How much frustration a ferromagnet on a modulated face-centred cubic lattice survives, J = (−1, J₂, −0.25, −1)

Spins 1/2 sit on an infinite face-centred cubic lattice with a periodic pattern of couplings. Its 3D cell has four sites (A1 to A4), and A2(0,−1,0) is A2 shifted by (0,−1,0) cells. Each cell's 24 bonds form four symmetry classes:
class 1, J₁ = −1: A1–A2, A1–A2(0,−1,0), A3–A4(0,0,−1), A3–A4(−1,0,−1) (making chains)
class 2, J₂ > 0: A1–A3, A1–A3(−1,0,0), A1–A3(0,0,1), A1–A3(0,−1,1), A2–A4, A2–A4(−1,0,0), A2–A4(−1,0,−1), A2–A4(−1,1,−1) (making separate nets)
class 3, J₃ = −0.25: A1–A2(0,−1,1), A1–A2(1,−1,1), A3–A4, A3–A4(0,−1,0) (making chains)
class 4, J₄ = −1: A1–A4, A1–A4(−1,0,0), A1–A4(0,−1,0), A1–A4(−1,−1,0), A2–A3, A2–A3(−1,0,0), A2–A3(0,1,0), A2–A3(−1,1,0) (making sheets)
H = Σ J Sᵢ·Sⱼ counts each bond once, with ħ = 1. Bound J₂*, the largest J₂ at which the fully polarized state is a ground state.

Bounds are rounded outwards (lower ones down, upper ones up). Gaps and percentages come from the printed bounds.

Let p₁, p₂, p₃, p₄ average the singlet projector Π = 1/4 − S·S by class. A cell's energy exceeds the polarized state's by 4p₁ − 8J₂p₂ + p₃ + 8p₄. Three spins obey aΠ₁₂ + bΠ₂₃ ≥ Π₁₃/(1/a + 1/b) for a, b > 0, like conductances in series. The path A1–A2–A3 spans a class-2 bond. Sharing each ferromagnetic coupling among that path's symmetry copies gives 1/2 to its one class-1 bond and 1 to its one class-4 bond. So J₂* ≥ 1/(2 + 1) = 1/3.

To test magnons of long wavelength, tilt the spins by small angles proportional to u = 0, −3, −4, 1 on A1, A2, A3, A4, growing by 0, 0 and 8 per cell along the axes. A bond's Π is then proportional to (Δu)², and by class Σ(Δu)² is 4 × 3² = 36, 8 × 4² = 128, 4 × 5² = 100 and 8 × 1² = 8. So J₂* ≤ (36 + 0.25 × 100 + 8)/128 = 69/128 < 0.540.

Each of these optimized states lies below the polarized one for J₂ over its entry, by interval arithmetic.
state | J₂* ≤
one magnon, with Bloch phases (0°, 0°, 2°) per cell | 0.539
twelve unentangled spins, repeated by (1,0,0) (1,−2,3) (0,1,0), with p₂ = 0.38 | 0.577
one 16-site cluster, repeated by (1,0,0) (1,−2,2) (0,2,0), with p₂ = 0.26 | 0.543
one 16-site cluster joined by four 4-site gates, repeated by (1,1,0) (1,−1,2) (1,−1,0), with p₂ = 0.27 | 0.539
A search for compact bound states of two, three or four magnons found none that beats one magnon.

Spread the coefficients of 4p₁ − 8J₂p₂ + p₃ + 8p₄ over a cluster to make an operator W, perhaps with added terms whose weights cancel over equivalent places. If W ≥ 0, then summing its symmetry copies shows that no state lies below the polarized one, so J₂* ≥ J₂. Here are six of 50 clusters tried with tuned weights, each the best trade-off of bound and simplicity in its size range, except III, picked as a weaker contrast:
I, a triangle with three of its 22 neighbours: A1, A2, A4, A3, A3(0,0,1), A1(0,1,0)
II, a class-1 bond with six of its 18 neighbours: A1, A2, A1(0,1,0), A4, A4(−1,0,0), A3(0,0,1), A3, A3(−1,0,0)
III, a class-4 square with two of its 26 neighbours and four further sites: A1, A4, A1(1,0,0), A4(0,−1,0), A3, A2(1,−1,1), A4(0,0,−1), A1(1,0,1), A4(−1,0,−1), A1(1,−1,1)
IV, a triangle with eight of its 22 neighbours: A1, A2, A4, A3(0,0,1), A1(0,1,0), A4(−1,0,0), A3, A3(−1,0,0), A2(0,−1,0), A4(−1,0,−1), A2(1,−1,1)
V, a tetrahedron with eight of its 24 neighbours: A1, A2, A3, A4, A3(−1,0,0), A4(−1,0,0), A1(0,1,0), A2(0,−1,0), A3(0,0,1), A4(−1,0,−1), A1(0,1,−1), A2(1,−1,1)
VI, a tetrahedron with ten of its 24 neighbours: A1, A2, A3, A4, A3(−1,0,0), A4(−1,0,0), A1(0,1,0), A2(0,−1,0), A3(0,0,1), A4(−1,0,−1), A1(0,1,−1), A2(1,−1,1), A3(0,1,0), A4(0,−1,0)
The table has the best J₂ at which a search by Newton's method certified each, to 0.001, with the number of free weights in brackets.
cluster | sites | equal weights | tuned weights | added pair terms | added four-site terms | gap relative to 0.539 | seconds
I | 6 | 0.267 | 0.448 (7) | none free | 0.448 (13) | 17% | 0.4
II | 8 | 0.437 | 0.475 (7) | 0.475 (9) | 0.480 (33) | 11% | 1
III | 10 | 0.111 | none free | none free | none free | 79% | 0.6
IV | 11 | 0.434 | 0.489 (24) | 0.490 (40) | not run | 9.1% | 21
V | 12 | 0.445 | 0.491 (13) | 0.492 (20) | not run | 8.7% | 11
VI | 14 | 0.331 | 0.494 (17) | 0.497 (28) | not run | 7.8% | 49

At J₂ = 0.47, number the sites of II from 1 to 8 and share out these weights evenly:
Π, class 1, total 4: 1.7 over 1–2; 0.5 over 2–3; 1.8 over 4–6, 5–6
Π, class 2, total −3.76: −1.1 over 1–6; −1.1 over 1–7, 1–8; −1.36 over 2–4, 2–5; −0.2 over 3–6
Π, class 3, total 1: 1 over 4–7, 5–8
Π, class 4, total 8: 5.1 over 1–4, 1–5; 1.6 over 2–7, 2–8; 1.3 over 3–4, 3–5
Interval Cholesky factorization proves W ≥ 0.0081 outside the polarized multiplet, where it vanishes, so J₂* ≥ 0.47. The table's 0.475 comes from a separate certificate at that J₂, with the weights tuned to seven decimals.

The best lower bound is the table's entry for VI with added pair terms, whose certificate isn't printed. So 0.497 ≤ J₂* ≤ 0.539. Cluster VI closes 80% of the distance from 1/3 to 0.539. No state tried beats the single magnon's 0.539, but the bounds leave room for one.